Exactly solvable pieces for the spin-2 Heisenberg model on the bilayer kagome lattice, J = (1, 1/2)

Spins 2 sit on the infinite bilayer kagome lattice. Its 2D cell has six sites (A1 to A6), and A2(0,1) is A2 shifted by (0,1) cells. Each cell's 15 bonds form two symmetry classes:
class 1, J₁ = 1: A1–A2, A1–A2(0,1), A1–A3, A1–A3(−1,1), A2–A3, A2–A3(−1,0), A4–A5, A4–A5(−1,1), A4–A6, A4–A6(0,1), A5–A6, A5–A6(1,0) (in a layer, making separate nets)
class 2, J₂ = 1/2: A1–A4, A2–A6, A3–A5 (rungs, making dimers)
H = Σ J Sᵢ·Sⱼ counts each bond once, with ħ = 1. Bound the ground-state energy per site, e.

Decimal bounds are rounded outwards (lower ones down, upper ones up). Gaps and percentages come from the printed numbers.

Let cₖ be the mean of ⟨S·S⟩ over class k. The classes have 2 and 1/2 bonds per site, so e = 2c₁ + (1/4)c₂. An operator inequality on a small piece, averaged over its symmetry copies, constrains c₁ and c₂ in any state. Minimizing e under such constraints gives a lower bound. A piece's sites are numbered as listed, and a sum of spins shares its letter with its quantum number.

Single bonds allow −6 ≤ c₁, c₂ ≤ 4, so e ≥ −27/2, with the optimum c = (−6, −6).

Stars.
(a) On the four-arm star {A1, A2, A3, A2(0,1), A3(−1,1)}, K = S₂+S₃+S₄+S₅ and T = S₁+K give S₁·K = (1/2)T(T+1) − (1/2)K(K+1) − 3, with minimum −18 at (K, T) = (8, 6) (next −16 at (7, 5), then −14 at (6, 4)). Its four bonds of class 1 give 4c₁ ≥ −18, which the last optimum's −24 violates.
(b) On the five-arm star {A1, A2, A3, A4, A2(0,1), A3(−1,1)}, K = S₂+…+S₆ and T = S₁+K give S₁·K = (1/2)T(T+1) − (1/2)K(K+1) − 3, with minimum −22 at (K, T) = (10, 8) (next −20 at (9, 7), then −18 at (8, 6)). Its bonds 1–2, 1–3, 1–5, 1–6 (class 1) and 1–4 (class 2) give 4c₁ + c₂ ≥ −22, which the last optimum's −30 violates.
By (a) and (b), e = (1/4)(4c₁) + (1/4)(4c₁ + c₂) ≥ −9/2 − 11/2 = −10, now at c = (−9/2, −4).

Simplices.
(c) On the triangle {A1, A2, A3}, T = S₁+S₂+S₃ gives S₁·S₂ + S₁·S₃ + S₂·S₃ = (1/2)T(T+1) − 9, with minimum −9 at T = 0 (next −8 at 1, then −6 at 2). Its three bonds of class 1 give 3c₁ ≥ −9, which the last optimum's −27/2 violates.
By c₂ ≥ −6 and (c), e = (1/4)c₂ + (2/3)(3c₁) ≥ −3/2 − 6 = −15/2, now at c = (−3, −6).

Complete multipartite pieces gain nothing, as c = (−3, −6) still satisfies the one inequality kept for these pieces: 2c₁ + 2c₂ ≥ −20, from equal weights on the square {A1, A5, A3, A4} (opposite corners first).

Pieces with weighted inner bonds.
(d) On the bow tie {A1, A2, A3, A2(0,1), A3(−1,1)}, K = S₂+S₃, L = S₄+S₅, M = K+L and T = S₁+M give 3S₁·M + 2S₄·S₅ + 2S₂·S₃ = (3/2)T(T+1) − (3/2)M(M+1) + L(L+1) + K(K+1) − 33, with minimum −42 at (K, L, M, T) = (2, 2, 4, 2), (2, 3, 5, 3) and (3, 3, 6, 4) (next −40), up to swapping like groups of sites. Its six bonds of class 1, counted with their weights, give 16c₁ ≥ −42, which the last optimum's −48 violates.
(e) On the 6-site piece {A1, A4, A2, A3, A2(0,1), A3(−1,1)}, K = S₃+S₄, L = S₅+S₆, M = S₂+K+L and T = S₁+M give 3S₁·M + 2S₅·S₆ + 2S₃·S₄ = (3/2)T(T+1) − (3/2)M(M+1) + L(L+1) + K(K+1) − 33, with minimum −54 at (K, L, M, T) = (2, 2, 6, 4), (2, 3, 7, 5) and (3, 3, 8, 6) (next −52), up to swapping like groups of sites. Its bonds 1–3, 1–4, 1–5, 1–6, 3–4, 5–6 (class 1) and 1–2 (class 2), counted with their weights, give 16c₁ + 3c₂ ≥ −54, which the last optimum's −66 violates.
By (d) and (e), e = (1/24)(16c₁) + (1/12)(16c₁ + 3c₂) ≥ −7/4 − 9/2 = −25/4, now at c = (−21/8, −4).

Trial states give upper bounds.
Point the spins in a plane, with A1 at 0°, A2 at 120°, A3 at 240°, A4 at 180°, A5 at 60°, A6 at 300° in every cell. Then c₁ = 4cos 120° and c₂ = 4cos 180°, so e ≤ −5.
Put A3, A4 and A6 down and A1, A2 and A5 up in every cell. Then 8 of 12 and 3 of 3 bonds are antiparallel, so c = (−4/3, −4) and e ≤ −11/3 < −3.6666.
On each antiparallel bond, with i up and j down, now apply exp(−2iθ SˣᵢSʸⱼ), and write s = sin θ, u = cos θ. These gates commute, and a partner of spin S shortens a site's mean spin by u^(2S). Summing 2S over a site's partners gives m = 12 (A1, A2, A4, A6) and 20 (A3, A5). With g = uᵐ⁻¹, a gated bond's ⟨S·S⟩ is multiplied by gᵢgⱼ + s(gᵢ + gⱼ), and any other's by u^(2S) for each partner that its ends don't share:
  c₁ = (4/3)u¹⁶ − (8/3)u³⁰ − (8/3)su¹¹ − (8/3)su¹⁹
  c₂ = −(8/3)u²² − (4/3)u³⁸ − (16/3)su¹¹ − (8/3)su¹⁹
At s = 0.08, c ≈ (−1.56189, −4.27761) and e ≤ −4.1931.

Each row keeps the pieces above it, except in the last column. Gaps run from the exact fractions above to the −5 of the coplanar state, relative to its magnitude.
pieces added | inequalities kept for these pieces (the strongest for each left side) | e ≥ | gap | e ≥ from these and single bonds
single bonds | 4 | −13.5000 | 170% | −13.5000
stars | 5 | −10.0000 | 100% | −10.0000
simplices | 1 | −7.5000 | 50% | −7.5000
complete multipartite pieces | 1 | −7.5000 | 50% | −13.0000
pieces with weighted inner bonds | 21 | −6.2500 | 25% | −6.2500
The last column also rests on:
  for complete multipartite pieces, e = (7/4)c₁ + (1/8)(2c₁ + 2c₂) ≥ −21/2 − 5/2 = −13
Of the inequalities kept in all rows together, 22 aren't printed above, as no bound in the table needs them.

So −6.2500 ≤ e ≤ −5.0000. The coplanar state, with c = (−2, −4), leaves slack 10 in (d) and 10 in (e). Multiplied by 1/24 and 1/12, that is 33% and 67% of the gap of 5/4. With e ≤ −5, single bonds and the lettered inequalities force −2.625 ≤ c₁ ≤ −1.750; c₂ ≤ 1.000.

Varying J₂ alone needs no new inequality. The bound is then a broken line:
J₂ | optimal c | e ≥
0 to 3/4 | (−21/8, −4) | −21/4 − 2J₂
3/4 to 2 | (−9/4, −6) | −9/2 − 3J₂